Adsorbed layer on the honeycomb lattice, with V₁, V₂, V₃, V₄ and V₅

The infinite honeycomb lattice consists of the integer points (x, y) with x − y not divisible by 3, with metric R² = x² + xy + y². Each site has an occupation n = 0 or 1, and H = Σ V nᵢnⱼ, counting each pair once, with couplings labelled by symmetry class. The particles model adatoms on the threefold hollows of a close-packed layer, ignoring any lower symmetry of the substrate.

class | R² | example | pairs per site
1 | 1 | (1,0) to (0,1) | 3/2
2 | 3 | (2,0) to (0,1) | 3
3 | 4 | (−1,0) to (1,0) | 3/2
4 | 7 | (−2,0) to (0,1) | 3
5 | 9 | (−2,0) to (1,0) | 3

Bound the least energy per site E₀ at each coverage θ from 0 to 1/3, for (V₁, V₂, V₃, V₄, V₅) = (5, 2, 1, 1, 2) and (10, 4, 2, 1, 1).

With spatial averages θ = ⟨n⟩ and P = ⟨nᵢnⱼ⟩, the energy per site is E = (3/2)V₁P₁ + 3V₂P₂ + (3/2)V₃P₃ + 3V₄P₄ + 3V₅P₅. An inequality that holds in every state of a small cluster can be averaged over all the cluster's symmetry images. That makes it a linear constraint on these moments in any configuration, periodic or not. Below, a, b, c, … are the values on a cluster's sites, in order, and brackets give the classes of their pairs. Coexisting domains of two structures attain the chord between their points (θ, E). Kanamori's method proves a chord to be E₀ by writing E minus the chord as a sum of nonnegative terms.

For (5, 2, 1, 1, 2), E = (15/2)P₁ + 6P₂ + (3/2)P₃ + 3P₄ + 6P₅. A search of periodic cells suggests these structures, with moments (θ, P₁, P₂, P₃, P₄, P₅):
I: the empty lattice; (0, 0, 0, 0, 0, 0); E = 0
II: particles only at (0,1), with periods (2,2), (−2,4) (8-site 2×2 cell); (1/8, 0, 0, 0, 0, 0); E = 0
III: particles only at (0,1), (2,1), with periods (2,2), (−2,4) (8-site 2×2 cell); (1/4, 0, 0, 1/4, 0, 0); E = 3/8
IV: particles only at (0,−1), (5,0), (0,1), (2,1), (1,3), (1,5), with periods (3,3), (−3,6) (18-site 3×3 cell); (1/3, 0, 1/9, 2/9, 1/9, 0); E = 4/3

Chord I–II is exact, as E = (15/2)P₁ + 6P₂ + (3/2)P₃ + 3P₄ + 6P₅ ≥ 0.
On the 8-site cluster a (0,−1), b (1,−1), c (−1,0), d (1,0), e (2,0), f (−1,1), g (0,1), k (0,2), add these lines, whose means follow the arrows:
  −(a + b + c + d + e + f + g + k) → −8θ
  ab + ac + bd + cf + de + dg + fg + gk → 8P₁
  ad + af + bc + be + bg + cg + df + dk + eg + fk → 10P₂
  ag + bf + cd + ek → 4P₃
  ae + bk + ck + ef → 4P₄
  ak + ce → 2P₅
Over 2⁸ states the least sum is −1, so L₁ = 1 − 8θ + 8P₁ + 10P₂ + 4P₃ + 4P₄ + 2P₅ ≥ 0.
Chord II–III is exact, as E − (3θ − 3/8) = (3/8)L₁ + (9/2)P₁ + (9/4)P₂ + (3/2)P₄ + (21/4)P₅ ≥ 0.
On the 4-site cluster a (0,−1), b (1,0), c (2,0), d (0,1) [bc, bd in class 1; ab, cd in 2; ad in 3; ac in 4], the integer N = b+c+d−a has ⟨N⟩ = 2θ and ⟨N²⟩ = 4θ + 4P₁ − 2P₃ − 2P₄, so N(N−1) ≥ 0 gives L₂ = θ + 2P₁ − P₃ − P₄ ≥ 0.
On a (1,0), b (0,1), c (3,1), d (0,2) [ab, bd in 1; ad in 2; ac, cd in 4; bc in 5], N = a+b+c+d has ⟨N⟩ = 4θ and ⟨N²⟩ = 4θ + 4P₁ + 2P₂ + 4P₄ + 2P₅, so (N−1)(N−2) ≥ 0 gives L₃ = 1 − 4θ + 2P₁ + P₂ + 2P₄ + P₅ ≥ 0.
On a (−1,0), b (1,0), c (2,0), d (0,1), e (−1,3) [bc, bd in 1; ad, cd, de in 2; ab in 3; be in 4; ac, ae, ce in 5], N = a+b+c+d+e has ⟨N⟩ = 5θ and ⟨N²⟩ = 5θ + 4P₁ + 6P₂ + 2P₃ + 2P₄ + 6P₅, so (N−1)(N−2) ≥ 0 gives L₄ = 1 − 5θ + 2P₁ + 3P₂ + P₃ + P₄ + 3P₅ ≥ 0.
Chord III–IV is exact, as E − ((23/2)θ − 5/2) = (1/4)L₂ + (3/4)L₃ + (7/4)L₄ + 2P₁ ≥ 0.

So at chemical potential μ the ground state has θ = 1/8 for 0 < μ < 3 and θ = 1/4 for 3 < μ < 23/2. A linear program at fixed θ also bounds E₀, starting from the range that the one-site moment leaves each term alone (Fréchet's inequalities). The table gives its bound at the θ of II, III and IV as larger clusters are admitted, and the worst gap there, relative to the 4/3 by which IV beats a random arrangement with the same θ, which has E = 8/3.

θ | 1/8 | 1/4 | 1/3 | gap
each term alone (Fréchet) | 0 | 0 | 0 | 100%
plus L on ≤ 4 sites | 0 | 0 | 1/2 | 63%
plus L on ≤ 5 sites | 0 | 3/8 | 4/3 | 0
plus L on ≤ 8 sites | 0 | 3/8 | 4/3 | 0

For (10, 4, 2, 1, 1), E = 15P₁ + 12P₂ + 3P₃ + 3P₄ + 3P₅. The candidates are:
I: θ = 0, E = 0
II: θ = 1/8, E = 0
III: θ = 1/4, E = 3/4
V: particles only where x − y ≡ 1, 5 mod 9 (6-site cell); (1/3, 0, 1/9, 1/9, 2/9, 0); E = 7/3

Chord I–II is exact, as E = 15P₁ + 12P₂ + 3P₃ + 3P₄ + 3P₅ ≥ 0.
Chord II–III is exact, as E − (6θ − 3/4) = (3/4)L₁ + 9P₁ + (9/2)P₂ + (3/2)P₅ ≥ 0.
On the centred triangle a (1,−1), b (1,0), c (2,0), d (0,1) [ab, bc, bd in 1; ac, ad, cd in 2], N = a+b+c+d has ⟨N⟩ = 4θ and ⟨N²⟩ = 4θ + 6P₁ + 6P₂, so (N−1)(N−2) ≥ 0 gives L₅ = 1 − 4θ + 3P₁ + 3P₂ ≥ 0.
On a (−1,0), b (1,0), c (2,0), d (−1,1), e (0,1) [ad, bc, be, de in 1; ae, bd, ce in 2; ab in 3; cd in 4; ac in 5], N = a+b+c+d+e has ⟨N⟩ = 5θ and ⟨N²⟩ = 5θ + 8P₁ + 6P₂ + 2P₃ + 2P₄ + 2P₅, so (N−1)(N−2) ≥ 0 gives L₆ = 1 − 5θ + 4P₁ + 3P₂ + P₃ + P₄ + P₅ ≥ 0.
Chord III–V is exact, as E − (19θ − 4) = L₅ + 3L₆ ≥ 0.
So θ = 1/8 for 0 < μ < 6 and θ = 1/4 for 6 < μ < 19. At θ = 1/3 the linear program's bound, with Fréchet's inequalities always kept, drops from 7/3 to 2 without L₅ and 28/15 without L₆. No other single L matters there.

The searches whose results were kept took 0.07 s, with candidate clusters and inequalities already listed.